Exactly solvable pieces for the spin-3/2 Heisenberg model on a six-coordinated trigonal net, J = (1, 1/2, 1/3)

Spins 3/2 sit on an infinite six-coordinated trigonal net. Its 3D cell has three sites (A1 to A3), and A2(−1,−1,0) is A2 shifted by (−1,−1,0) cells. Each cell's nine bonds form three symmetry classes:
class 1, J₁ = 1: A1–A2(−1,−1,0), A1–A3(−1,0,0), A2–A3(0,1,1) (making chains)
class 2, J₂ = 1/2: A1–A2, A1–A3(0,0,1), A2–A3 (making chains)
class 3, J₃ = 1/3: A1–A2(0,0,1), A1–A3, A2–A3(0,0,1) (making chains)
H = Σ J Sᵢ·Sⱼ counts each bond once, with ħ = 1. Bound the ground-state energy per site, e.

Decimal bounds are rounded outwards (lower ones down, upper ones up). Gaps and percentages come from the printed numbers.

Let cₖ be the mean of ⟨S·S⟩ over class k. The classes have 1, 1 and 1 bonds per site, so e = c₁ + (1/2)c₂ + (1/3)c₃. An operator inequality on a small piece, averaged over its symmetry copies, constrains c₁, c₂ and c₃ in any state. Minimizing e under such constraints gives a lower bound. A piece's sites are numbered as listed, and a sum of spins shares its letter with its quantum number.

Single bonds allow −15/4 ≤ c₁, c₂, c₃ ≤ 9/4, so e ≥ −55/8, with the optimum c = (−15/4, −15/4, −15/4).

Stars.
(a) On the three-arm star {A1, A3, A3(−1,0,0), A2(−1,−1,0)}, K = S₂+S₃+S₄ and T = S₁+K give S₁·K = (1/2)T(T+1) − (1/2)K(K+1) − 15/8, with minimum −33/4 at (K, T) = (9/2, 3) (next −27/4 at (7/2, 2), then −21/4 at (5/2, 1)). Its bonds 1–3, 1–4 (class 1) and 1–2 (class 3) give 2c₁ + c₃ ≥ −33/4, which the last optimum's −45/4 violates.
(b) On the four-arm star {A1, A2, A3(−1,0,0), A3(0,0,1), A2(−1,−1,0)}, K = S₂+S₃+S₄+S₅ and T = S₁+K give S₁·K = (1/2)T(T+1) − (1/2)K(K+1) − 15/8, with minimum −21/2 at (K, T) = (6, 9/2) (next −9 at (5, 7/2), then −15/2 at (4, 5/2)). Its bonds 1–3, 1–5 (class 1) and 1–2, 1–4 (class 2) give 2c₁ + 2c₂ ≥ −21/2, which the last optimum's −15 violates.
(c) The four-arm star {A1, A3, A2(0,0,1), A3(−1,0,0), A2(−1,−1,0)} has the levels of (b). Its bonds 1–4, 1–5 (class 1) and 1–2, 1–3 (class 3) give 2c₁ + 2c₃ ≥ −21/2, which the last optimum's −15 violates.
By (a), (b) and (c), e = (1/6)(2c₁ + c₃) + (1/4)(2c₁ + 2c₂) + (1/12)(2c₁ + 2c₃) ≥ −11/8 − 21/8 − 7/8 = −39/8, now at c = (−3, −9/4, −9/4).

Simplices.
(d) On the triangle {A1, A2, A3}, T = S₁+S₂+S₃ gives S₁·S₂ + S₁·S₃ + S₂·S₃ = (1/2)T(T+1) − 45/8, with minimum −21/4 at T = 1/2 (next −15/4 at 3/2, then −5/4 at 5/2). Its bonds 1–2, 2–3 (class 2) and 1–3 (class 3) give 2c₂ + c₃ ≥ −21/4, which the last optimum's −27/4 violates.
The new optimum also rests on a piece of an earlier kind.
(e) On the two-arm star {A1, A3(−1,0,0), A2(−1,−1,0)}, K = S₂+S₃ and T = S₁+K give S₁·K = (1/2)T(T+1) − (1/2)K(K+1) − 15/8, with minimum −6 at (K, T) = (3, 3/2) (next −9/2 at (2, 1/2), then −7/2 at (3, 5/2)). Its two bonds of class 1 give 2c₁ ≥ −6, which the last optimum's −6 just meets.
By (e), (a) and (d), e = (5/12)(2c₁) + (1/12)(2c₁ + c₃) + (1/4)(2c₂ + c₃) ≥ −5/2 − 11/16 − 21/16 = −9/2, now at c = (−3, −3/2, −9/4).

Complete multipartite pieces gain nothing, as c = (−3, −3/2, −9/4) still satisfies the one inequality kept for these pieces: 2c₂ + 2c₃ ≥ −12, from equal weights on the square {A1, A2, A3, A3(0,0,1)} (opposite corners first).

Pieces with weighted inner bonds.
(f) On the 5-site piece {A1, A3(−1,0,0), A2(−1,−1,0), A2, A3}, K = S₄+S₅, L = S₂+S₃+K and T = S₁+L give 2S₁·L + S₄·S₅ = T(T+1) − L(L+1) + (1/2)K(K+1) − 15/2, with minimum −75/4 at (K, L, T) = (2, 5, 7/2) and (3, 6, 9/2) (next −71/4 at (1, 4, 5/2)). Its bonds 1–2, 1–3 (class 1), 1–4, 4–5 (class 2) and 1–5 (class 3), counted with their weights, give 4c₁ + 3c₂ + 2c₃ ≥ −75/4, which the last optimum's −21 violates.
By (e) and (f), e = (1/6)(2c₁) + (1/6)(4c₁ + 3c₂ + 2c₃) ≥ −1 − 25/8 = −33/8, now at c = (−3, −3/4, −9/4).

Trial states give upper bounds.
Point the spins in a plane, with A1 at 0°, A2 at 90°, A3 at 180°, and turn them by 330°, 330° and 90° per cell along the three axes. Then c₁ = (9/4)cos 150°, c₂ = (9/4)cos 90° and c₃ = (9/4)cos 180°, so e ≤ −2.6985.
Put A2 down and A1 and A3 up, reversing with each step along the first, second or third axis. Then 3 of 3, 3 of 3 and 0 of 3 bonds are antiparallel, so c = (−9/4, −9/4, 9/4) and e ≤ −21/8 = −2.625.
On each antiparallel bond, with i up and j down, now apply exp(−2iθ SˣᵢSʸⱼ), and write s = sin θ, u = cos θ. These gates commute, and a partner of spin S shortens a site's mean spin by u^(2S). Summing 2S over a site's partners gives m = 12. With g = uᵐ⁻¹, a gated bond's ⟨S·S⟩ is multiplied by gᵢgⱼ + s(gᵢ + gⱼ), and any other's by u^(2S) for each partner that its ends don't share:
  c₁ = −(9/4)u²² − (9/2)su¹¹
  c₂ = −(9/4)u²² − (9/2)su¹¹
  c₃ = (9/4)u¹⁸
At s = 0.1, c ≈ (−2.4403, −2.4403, 2.0554) and e ≤ −2.9753.

Each row keeps the pieces above it, except in the last column. Gaps run from the exact fractions above to the −2.9753 of the gated state, relative to its magnitude.
pieces added | inequalities kept for these pieces (the strongest for each left side) | e ≥ | gap | e ≥ from these and single bonds
single bonds | 6 | −6.8750 | 131% | −6.8750
stars | 16 | −4.8750 | 64% | −4.8750
simplices | 1 | −4.5000 | 51% | −5.3750
complete multipartite pieces | 1 | −4.5000 | 51% | −6.3750
pieces with weighted inner bonds | 86 | −4.1250 | 39% | −4.3750
The last column also rests on:
  for simplices, e = c₁ + (1/12)c₃ + (1/4)(2c₂ + c₃) ≥ −15/4 − 5/16 − 21/16 = −43/8
  for complete multipartite pieces, e = c₁ + (1/6)c₂ + (1/6)(2c₂ + 2c₃) ≥ −15/4 − 5/8 − 2 = −51/8
  for pieces with weighted inner bonds, e = (1/3)c₁ + (1/6)(4c₁ + 3c₂ + 2c₃) ≥ −5/4 − 25/8 = −35/8
Of the inequalities kept in all rows together, 97 aren't printed above, as no bound in the table needs them.

So −4.1250 ≤ e ≤ −2.9753. The gated state leaves slack 1.1194 in (e) and 5.7787 in (f). Multiplied by 1/6 and 1/6, that is 16% and 84% of the gap of 1.1497. With e ≤ −2.9753, single bonds and the lettered inequalities force −3.000 ≤ c₁ ≤ −1.350; −3.450 ≤ c₂ ≤ 1.550.